The Neumann gap of a polyomino of 24 squares

· A · B · · ·
· C D E · · ·
F G H I · · ·
J K L M N O P
Q R S T U V ·
· W X · · · ·

With ∂ψ/∂n = 0 on the boundary of these 24 unit squares, the continuum −∇² has λ₁ = 0. Bound λ₂. Does the Payne–Weinberger bound for convex regions survive?

Bounds are rounded outwards (lower ones down, upper ones up). Widths come from the printed bounds.

Let m be the mean of ψ on a square. Over adjacent pairs, Σ(m − m′)² ≤ ∫|∇ψ|², and the variance within the squares is at most ∫|∇ψ|²/π². Adding the variances between and within them gives 1/λ₂ ≤ 1/a + 1/π², where a is the gap of the squares' graph Laplacian.

Dropping CG, EI, FJ, GK, IM, QR, RS, ST, TU, UV and WX leaves a tree. Join every pair of squares by its path. By Cauchy–Schwarz, 24/a is at most the largest total length of the paths through one link.

link | smaller side | sizes | each side's summed distances to it | total length
HL | ABCDEFGHI | 9, 15 | 15, 33 | 9×15 + 15×15 + 9×33 = 657
LM | MNOPTUV | 7, 17 | 12, 38 | 7×17 + 17×12 + 7×38 = 589
MN | NOPUV | 5, 19 | 6, 56 | 5×19 + 19×6 + 5×56 = 489
DH | ABCDE | 5, 19 | 6, 52 | 5×19 + 19×6 + 5×52 = 469
KL | JKQRW | 5, 19 | 6, 46 | 5×19 + 19×6 + 5×46 = 439
NO | OPV | 3, 21 | 2, 76 | 3×21 + 21×2 + 3×76 = 333
CD | AC | 2, 22 | 1, 74 | 2×22 + 22×1 + 2×74 = 214
DE | BE | 2, 22 | 1, 74 | 2×22 + 22×1 + 2×74 = 214
JK | JQ | 2, 22 | 1, 68 | 2×22 + 22×1 + 2×68 = 202
KR | RW | 2, 22 | 1, 68 | 2×22 + 22×1 + 2×68 = 202
GH | FG | 2, 22 | 1, 60 | 2×22 + 22×1 + 2×60 = 186
LS | SX | 2, 22 | 1, 54 | 2×22 + 22×1 + 2×54 = 174
OP | P | 1, 23 | 0, 98 | 23 + 98 = 121
OV | V | 1, 23 | 0, 98 | 23 + 98 = 121
AC | A | 1, 23 | 0, 96 | 23 + 96 = 119
BE | B | 1, 23 | 0, 96 | 23 + 96 = 119
JQ | Q | 1, 23 | 0, 90 | 23 + 90 = 113
RW | W | 1, 23 | 0, 90 | 23 + 90 = 113
FG | F | 1, 23 | 0, 82 | 23 + 82 = 105
NU | U | 1, 23 | 0, 80 | 23 + 80 = 103
SX | X | 1, 23 | 0, 76 | 23 + 76 = 99
MT | T | 1, 23 | 0, 66 | 23 + 66 = 89
HI | I | 1, 23 | 0, 62 | 23 + 62 = 85

So a ≥ 8/219 and λ₂ ≥ 0.0363. The full Laplacian has the diagonal (1, 1, 3, 3, 3, 2, 4, 4, 3, 3, 4, 4, 4, 3, 3, 1, 2, 4, 4, 3, 3, 2, 2, 2). With 0.19 taken off it, the pivots are 0.810, 0.810, 1.58, 2.18, 1.12, 1.81, 2.36, 2.32, 0.823, 1.98, 1.78, 0.571, −12.3, 2.89, 2.46, 0.404, 1.69, 3.68, 3.88, 2.54, 1.88, 0.034, 0.695, 0.023. Only M's is negative, so a > 0.19 and λ₂ ≥ 0.186. From above, try a bilinear ψ with these corner values:

 · −9 −9 −7 −7  ·  ·  ·
 · −8 −8 −6 −6  ·  ·  ·
−7 −7 −6 −4 −3  ·  ·  ·
−7 −6 −4 −1  4 13 18 20
−6 −5 −3  1  7 13 17 20
−5 −4 −2  1  8 13 15  ·
 · −3 −2 −1  ·  ·  ·  ·

Summed from A to X, ∫|∇ψ|² = (6 + 6 + 16 + 48 + 40 + 4 + 28 + 76 + 220 + 12 + 30 + 88 + 220 + 360 + 124 + 40 + 12 + 30 + 76 + 256 + 184 + 64 + 16 + 34)/6 = 995/3, ∫ψ² = (2604 + 1524 + 1900 + 1320 + 832 + 1642 + 1204 + 544 + 142 + 1302 + 744 + 154 + 382 + 3258 + 8434 + 12676 + 906 + 456 + 58 + 778 + 3874 + 7600 + 280 + 52)/36 = 26333/18 and ∫ψ = −1/2. Without its mean, ψ gives λ₂ ≤ 0.227. On triangles of diameter h, Crouzeix–Raviart elements with Liu's correction, and conforming linear ones, give these lower and upper bounds:

h | edges | lower | upper | width/upper | time
1 | 158 | 0.198 | 0.227 | 13% | 30 ms
1/2 | 604 | 0.206 | 0.217 | 5.1% | 30 ms
1/4 | 2360 | 0.2092 | 0.2134 | 2.0% | 60 ms
1/8 | 9328 | 0.2104 | 0.2121 | 0.80% | 0.5 s (also bounding λ₃ to λ₆)

The farthest corners are 7 apart across and 2 in height. For a convex region, Payne and Weinberger would give λ₂ ≥ π²/53 = 0.186. Here it happens to hold, since λ₂ ≥ 0.2104.